²¹O in the d5/2–s1/2–d3/2 shell model with a Gaussian force, spin 5/2

²¹O is modelled as five neutrons outside an inert ¹⁶O core, in the finite basis of the orbits 0d5/2, 1s1/2 and 0d3/2 at ε = 0, 0.9 and 5.1 MeV. They interact only through the force v exp(−r₁₂²/(0.8 b)²), for oscillator orbitals of length b, with v = −32 MeV in spin singlets and 0 MeV in triplets. Bound E, the lowest of the 29 levels with spin I = 5/2.

Bounds are rounded outwards (lower ones down, upper ones up). Gaps come from the printed numbers, and each set of other percentages is rounded to sum to 100%, counting any unlisted rest.

Diagonal elements of the interaction V, in MeV:
d5/2–d5/2, J = 0, 2, 4: −1.87, −0.57, −0.30
d5/2–s1/2, J = 2, 3: −0.83, 0
d5/2–d3/2, J = 1…4: 0, −0.28, 0, −1.19
s1/2–s1/2, J = 0: −1.65
s1/2–d3/2, J = 1, 2: 0, −0.56
d3/2–d3/2, J = 0, 2: −1.25, −0.33
Between J = 0 pairs in d5/2, s1/2, d3/2, V ≈ [−1.87, −0.61, −1.53; −0.61, −1.65, −0.49; −1.53, −0.49, −1.25].

Average over all determinants of (d5/2)⁵. Pair counts times means of the unrounded V are 10·(−0.493) for d5/2–d5/2. With Σε = 0, this centroid, taken without regard to spin, is −4.93.

H is the sum over 10 pairs of V + (ε₁ + ε₂)/4, whose lowest eigenvalues are at least −2.829 (J = 0), −1.476 (J = 2), −0.871 (J = 0) and −0.736 (J = 4). So E ≥ 10·(−2.829) ≥ −28.29. By Sasaki's bound one pair state holds at most (5 − 1)/2 = 2 pairs, so filling the multiplets gives E ≥ 2·(−2.829) + 8·(−1.476) ≥ −17.47.

Minimizing ⟨H⟩ over two-body density matrices that obey necessary conditions gives a lower bound. Coupled to good angular momentum, the matrix has 30 entries, with ⟨I²⟩ = 35/4 (which fixes the spin only on average). D, Q and G require ⟨O†O⟩ ≥ 0 for O = aa, a†a† and a†a, and T1 and T2 require ⟨O†O + OO†⟩ ≥ 0 for a†a†a† and a†a†a, in blocks labelled by the rank of O. Where a row's optimum clearly violates a block not yet imposed, one is named.
conditions | blocks, largest size | E ≥ | gap | violated eigenvalue | time
D | 5, 5 | −16.90 | 329% | G(1): −2.1 | 20 ms
DQ | 10, 5 | −16.81 | 326% | G(1): −1.5 | 30 ms
DG | 11, 8 | −6.19 | 18% | Q(2): −0.025 | 60 ms
DQG | 16, 8 | −6.16 | 17% | T2(1/2): −0.10 | 60 ms
+T1 | 22, 10 | −6.06 | 14% | T2(1/2): −0.080 | 70 ms
+T2 | 29, 32 | −5.93 | 11% | – | 0.2 s
From above, diagonalization (80 states, 10 ms) gives −5.56. So −5.93 ≤ E ≤ −5.56 MeV, with the lower bound from the +T2 row, whose own certificate isn't printed. Gaps to that upper bound are shares of 3.45 MeV, the depth of V's lowest eigenvalue.

In the trial state, the DQG certificate's squares make up its gap of 0.60 MeV (G 84%, Q 12%, D 4%). Of its 6 G blocks, these matter most. Listed, from unrounded values, are the lowest eigenvalue at the DQ optimum, the MeV lost if the block is dropped, its squares' value in the trial state, and the main transitions in its leading square.
block | eigenvalue | loss | value | transitions
(1) | −1.52 | 5.0 | 0.10 | 84% d3/2→d5/2, 4% d3/2→s1/2
(3) | −0.74 | 0.21 | 0.32 | 41% d3/2→d3/2, 31% d3/2→d5/2, 12% d5/2→d5/2
(2) | −0.74 | 0.050 | 0.07 | 51% d3/2→d5/2, 39% d3/2→s1/2, 4% s1/2→d3/2

The orbits' occupations (uncertified), and the number of pairs in the fullest J = 0 state:
optimum | d5/2 | s1/2 | d3/2 | pairs
DQ | 2.96 | 1.01 | 1.03 | 4.99
DQG | 4.25 | 0.64 | 0.11 | 1.23
+T1 | 4.11 | 0.78 | 0.11 | 1.24
+T2 | 4.38 | 0.53 | 0.09 | 1.03
diagonalization | 4.63 | 0.30 | 0.07 | 0.79

The lowest level of each of these spins, with the same H, has these two lower bounds and upper bound:
I | DQG | +T2 | E ≤
1/2 | −6.67 | −6.58 | −5.31
3/2 | −6.49 | −6.35 | −4.70
5/2 | −6.16 | −5.93 | −5.56
7/2 | −5.60 | −5.13 | −4.25
9/2 | −4.65 | −3.73 | −3.39
11/2 | −3.25 | −1.56 | −0.62
13/2 | −1.22 | 1.31 | 1.33
These figures can't order I = 1/2 or 3/2 against I = 5/2. Above the I = 5/2 level, I = 7/2 lies at 0.43 to 1.68, I = 9/2 lies at 1.83 to 2.54 and I = 11/2 lies at 4.00 to 5.31 MeV, and I = 13/2 lies above it too.